Masses 1, 4 and 4 with charges 1, 1 and 2 in a 3D trap, at coupling 0.2

In the 3D continuum (ħ = 1), with no exchange symmetry imposed,
H = p₁²/2 + p₂²/8 + p₃²/8 + r₁²/2 + r₂²/2 + r₃² + 0.2/r₁₂ + 0.4/r₁₃ + 0.4/r₂₃.
Bound the lowest energy E.

Final and intermediate bounds are rounded outwards (lower ones down, upper ones up), with their coefficients rounded in the safe direction. Gaps come from the printed bounds.

1. No repulsion. Dropping the positive repulsion leaves independent oscillators, so E ≥ (3/2)(1 + 1/2 + √2/2) ≥ 3.310.

2. Tangents. By convexity in r², g/r ≥ 3g/(2d) − gr²/(2d³):
d = 1.6: 0.2/r₁₂ ≥ 0.1875 − 0.049r₁₂²/2
d = 1.5: 0.4/r₁₃ ≥ 0.4 − 0.119r₁₃²/2
d = 1.3: 0.4/r₂₃ ≥ 0.4615 − 0.183r₂₃²/2
The potential is then at least 1.049 + Σ Kᵢⱼrᵢ·rⱼ/2, with K = [0.832, 0.049, 0.119; 0.049, 0.768, 0.183; 0.119, 0.183, 1.698].

3. A sum of squares. For symmetric B and the mass matrix M, Σ ‖(∇ⱼ + (Br)ⱼ)ψ‖²/(2mⱼ) ≥ 0 says that the kinetic energy plus r·BM⁻¹Br/2 is at least (3/2)Σ Bᵢᵢ/mᵢ. B = [0.9, 0.03, 0.08; 0.03, 1.73, 0.17; 0.08, 0.17, 2.58] leaves
K − BM⁻¹B = [0.020175, 0.005625, −0.005875; 0.005625, 0.01165, −0.002575; −0.005875, −0.002575, 0.020275],
which is diagonally dominant, hence nonnegative. Dropping it, E ≥ 1.049 + (3/2)(0.9 + 1.73/4 + 2.58/4) ≥ 4.015.

4. A Gaussian trial state. In exp(−r·Cr/20), ⟨pᵢ²⟩ = 0.15Cᵢᵢ, and each Cartesian component has the covariance 5C⁻¹. A component of rᵢⱼ has the variance σ² = 5(C⁻¹ᵢᵢ + C⁻¹ⱼⱼ − 2C⁻¹ᵢⱼ), and ⟨1/rᵢⱼ⟩ = √(2/π)/σ. Take C = [9, 0, 1; 0, 16, 2; 1, 2, 25], whose leading minors are 9, 144, 3548, with C⁻¹ = [396, 2, −16; 2, 224, −18; −16, −18, 144]/3548.
Kinetic energy: 0.075(9 + 16/4 + 25/4) ≤ 1.4438
Trap: (15/2)(396 + 224 + 2·144)/3548 ≤ 1.9194
Repulsion: √(1419.2/π)·(0.2/√616 + 0.4/√572 + 0.4/√404) ≤ 0.9498
So E ≤ 1.4438 + 1.9194 + 0.9498 = 4.313.

Result: 4.015 ≤ E ≤ 4.313. The gap is 29.7% of the trial energy's rise above step 1, 1.003.

Second case. With no exchange symmetry imposed,
H = p₁²/2 + p₂²/8 + p₃²/8 + r₁²/2 + r₂²/2 + r₃² + 0.5/r₁₂ + 1/r₁₃ + 1/r₂₃.

1. No repulsion. As in the last case.

2. Tangents. By convexity in r², g/r ≥ 3g/(2d) − gr²/(2d³):
d = 1.7: 0.5/r₁₂ ≥ 0.4411 − 0.102r₁₂²/2
d = 1.7: 1/r₁₃ ≥ 0.8823 − 0.204r₁₃²/2
d = 1.4: 1/r₂₃ ≥ 1.0714 − 0.365r₂₃²/2
The potential is then at least 2.3948 + Σ Kᵢⱼrᵢ·rⱼ/2, with K = [0.694, 0.102, 0.204; 0.102, 0.533, 0.365; 0.204, 0.365, 1.431].

3. A sum of squares. B = [0.82, 0.08, 0.14; 0.08, 1.39, 0.38; 0.14, 0.38, 2.34] leaves
K − BM⁻¹B = [0.0151, −0.0047, −0.0003; −0.0047, 0.007475, −0.00055; −0.0003, −0.00055, 0.0064],
which is diagonally dominant, hence nonnegative. Dropping it, E ≥ 2.3948 + (3/2)(0.82 + 1.39/4 + 2.34/4) ≥ 5.023.

4. A Gaussian trial state. Take C = [8, 1, 2; 1, 13, 4; 2, 4, 23], whose leading minors are 8, 103, 2205, with C⁻¹ = [283, −15, −22; −15, 180, −30; −22, −30, 103]/2205.
Kinetic energy: 0.075(8 + 13/4 + 23/4) = 1.275
Trap: (15/2)(283 + 180 + 2·103)/2205 ≤ 2.2756
Repulsion: √(882/π)·(0.5/√493 + 1/√430 + 1/√343) ≤ 2.0901
So E ≤ 1.275 + 2.2756 + 2.0901 ≤ 5.641.

Result: 5.023 ≤ E ≤ 5.641. The gap is 26.5% of the trial energy's rise above step 1, 2.331.

Third case. With no exchange symmetry imposed,
H = p₁²/2 + p₂²/8 + p₃²/8 + r₁²/2 + r₂²/2 + r₃² + 1/r₁₂ + 2/r₁₃ + 2/r₂₃.

1. No repulsion. As in the last case.

2. Tangents. By convexity in r², g/r ≥ 3g/(2d) − gr²/(2d³):
d = 2: 1/r₁₂ ≥ 0.75 − 0.125r₁₂²/2
d = 1.8: 2/r₁₃ ≥ 1.6666 − 0.343r₁₃²/2
d = 1.7: 2/r₂₃ ≥ 1.7647 − 0.408r₂₃²/2
The potential is then at least 4.1813 + Σ Kᵢⱼrᵢ·rⱼ/2, with K = [0.532, 0.125, 0.343; 0.125, 0.467, 0.408; 0.343, 0.408, 1.249].

3. A sum of squares. B = [0.71, 0.09, 0.27; 0.09, 1.26, 0.45; 0.27, 0.45, 2.11] leaves
K − BM⁻¹B = [0.00765, 0.002375, −0.00125; 0.002375, 0.011375, 0.004575; −0.00125, 0.004575, 0.01245],
which is diagonally dominant, hence nonnegative. Dropping it, E ≥ 4.1813 + (3/2)(0.71 + 1.26/4 + 2.11/4) ≥ 6.510.

4. A Gaussian trial state. Take C = [7, 1, 3; 1, 11, 5; 3, 5, 20], whose leading minors are 7, 76, 1276, with C⁻¹ = [195, −5, −28; −5, 131, −32; −28, −32, 76]/1276.
Kinetic energy: 0.075(7 + 11/4 + 20/4) ≤ 1.1063
Trap: (15/2)(195 + 131 + 2·76)/1276 ≤ 2.8096
Repulsion: √(510.4/π)·(1/√336 + 2/√327 + 2/√271) ≤ 3.6537
So E ≤ 1.1063 + 2.8096 + 3.6537 ≤ 7.570.

Result: 6.510 ≤ E ≤ 7.570. The gap is 24.9% of the trial energy's rise above step 1, 4.26.